Barta bounds for the 1sσ level of NBe¹⁰⁺ at R = 0.5

An electron in ℝ³ has H = −½Δ − 7/r_A − 4/r_B in atomic units, with A and B fixed 0.5 apart. With ξ = (r_A+r_B)/0.5 and η = (r_B−r_A)/0.5, 1sσ is f(ξ)g(η), where f has no node and g has no node. We enclose its energy E without any integral.

Bounds are rounded outwards (lower ones down, upper ones up). Gaps come from the printed bounds.

The atomic ψ = exp(−7r_A) has Hψ/ψ = −49/2 − 4/r_B, which has no floor. With both cusps, exp(−7r_A − 4r_B) has Hψ/ψ = −65/2 − 28cos θ, where AB subtends θ at the electron, so −121/2 ≤ E ≤ −9/2.

For E = −8p², 2r_Ar_B(H−E) acts on fg as the sum of
X = −(ξ²−1)∂² − 2ξ∂ + p²(ξ²−1) − 5.5ξ and Y = −(1−η²)∂² + 2η∂ + p²(1−η²) − 1.5η.
X's lowest eigenvalue α and Y's lowest β grow with p and cancel at 1sσ, so α + β ≥ 0 at some p proves E ≥ −8p². By Barta's inequality they lie within the ranges of Xf/f and Yg/g for positive trial functions.

From below, take p = 2.036, t = (ξ−1)/(ξ+1) in [0,1), and f = (ξ+1)^(0.351) e^(−2.036ξ)h(t). Then Xf/f has the term (4.072×1.351 − 5.5)ξ ≥ 0.001272, and the rest is −1.7803 − 0.1232t − [t(1−t)²h″ + (1 − 9.442t + 0.298t²)h′]/h. Put h = exp(∫v dt) with v = 0.013. That makes the rest
−1.7933 − 0.0006t − 0.0035t² − 0.0002t³,
which runs from −1.7933 at t = 0 to −1.7976 at 1. Adding the ξ term's 0.001272, α ≥ −1.797.
Put g = exp(∫v dη) with v = 1.124 + 0.9η − 0.374η². Then Yg/g = 4.1453 − 1.5η − 4.1453η² − (1−η²)(2.1634 + 1.2752η − 0.0308η² − 0.6732η³ + 0.1399η⁴) + 2η(1.124 + 0.9η − 0.374η²)
= 1.9819 − 0.5272η − 0.1512η² + 1.2004η³ − 0.1706η⁴ − 0.6732η⁵ + 0.1399η⁶,
whose turning and end values are 1.8000 at η = −1, 1.7986 at −0.98, 2.0977 at −0.35, 1.8002 at 0.54, 1.8268 at 0.86 and 1.8000 at 1. So β ≥ 1.798, α + β ≥ 0.001, and E ≥ −8(2.036)² ≥ −33.17. Here and below, coefficients are shown rounded, but each step and value uses the exact ones.

From above, take p = 2.015, and f = (ξ+1)^(0.36) e^(−2.015ξ)h(t). Then Xf/f has the term (4.03×1.36 − 5.5)ξ ≤ −0.0192, and the rest is −1.8108 − 0.1296t − [t(1−t)²h″ + (1 − 9.34t + 0.28t²)h′]/h. Put h = exp(∫v dt) with v = 0.01. That makes the rest
−1.8208 − 0.0363t − 0.0026t² − 0.0001t³,
which runs from −1.8208 at t = 0 to −1.8598 at 1. Adding the ξ term's −0.0192, α ≤ −1.840.
Put g = exp(∫v dη) with v = 1.3 + 0.55η − 0.2η². Then Yg/g = 4.0602 − 1.5η − 4.0602η² − (1−η²)(2.24 + 1.03η − 0.2175η² − 0.22η³ + 0.04η⁴) + 2η(1.3 + 0.55η − 0.2η²)
= 1.8202 + 0.07η − 0.5027η² + 0.85η³ − 0.2575η⁴ − 0.22η⁵ + 0.04η⁶,
whose turning and end values are 0.4000 at η = −1, 1.8231 at 0.09, 1.8131 at 0.45, 1.8226 at 0.80 and 1.8000 at 1. So β ≤ 1.824, α + β ≤ −0.016, and E ≤ −8(2.015)² ≤ −32.48.

At p = 2.036, α's floor −1.797 becomes −1.91 without the coefficient 0.013. At p = 2.036, β's floor 1.798 becomes −0.45 without the coefficient 1.124, 0.00 without the coefficient 0.9 and 1.05 without the coefficient −0.374. Without (ξ+1)^(0.351), Xf/f would fall like −1.428ξ and give no bound.

Tuning p and the polynomials in the two exponents, of the listed degrees in t and η, gives these bounds on E. It starts from a fit to the finite-difference results below. The slack is how far the floors lie under α and β at the true p.
degrees | lower | upper | gap/(−E) | slack under α, β | time
0, 0 | −93.8 | −21.4 | 220% | 0.1, 3 | 3 ms
0, 1 | −60.6 | −31.7 | 88% | 0.1, 2 | 20 ms
1, 2 | −34.9 | −32.4 | 7.6% | 0.0003, 0.3 | 60 ms
1, 3 | −33.11 | −32.67 | 1.3% | 0.0003, 0.04 | 60 ms
2, 4 | −32.880 | −32.802 | 0.24% | 4×10⁻⁶, 0.006 | 60 ms
3, 6 | −32.850 | −32.829 | 0.064% | <10⁻⁶, 0.001 | 70 ms
4, 8 | −32.8407 | −32.8375 | 0.0097% | <10⁻⁶, 0.0002 | 0.1 s

Finite differences, uncertified, give E ≈ −32.8390 and α = −β ≈ −1.819. At degree 3, the best Yg/g touches its floor at −0.98 (weight 0.03), 0.53 (weight 0.61) and 1.00 (weight 0.36), the weights being the Lagrange multipliers of the search for the highest floor. As a distribution these have ⟨η⟩ = 0.65 and ⟨η²⟩ = 0.56, against the true 0.64 and 0.55.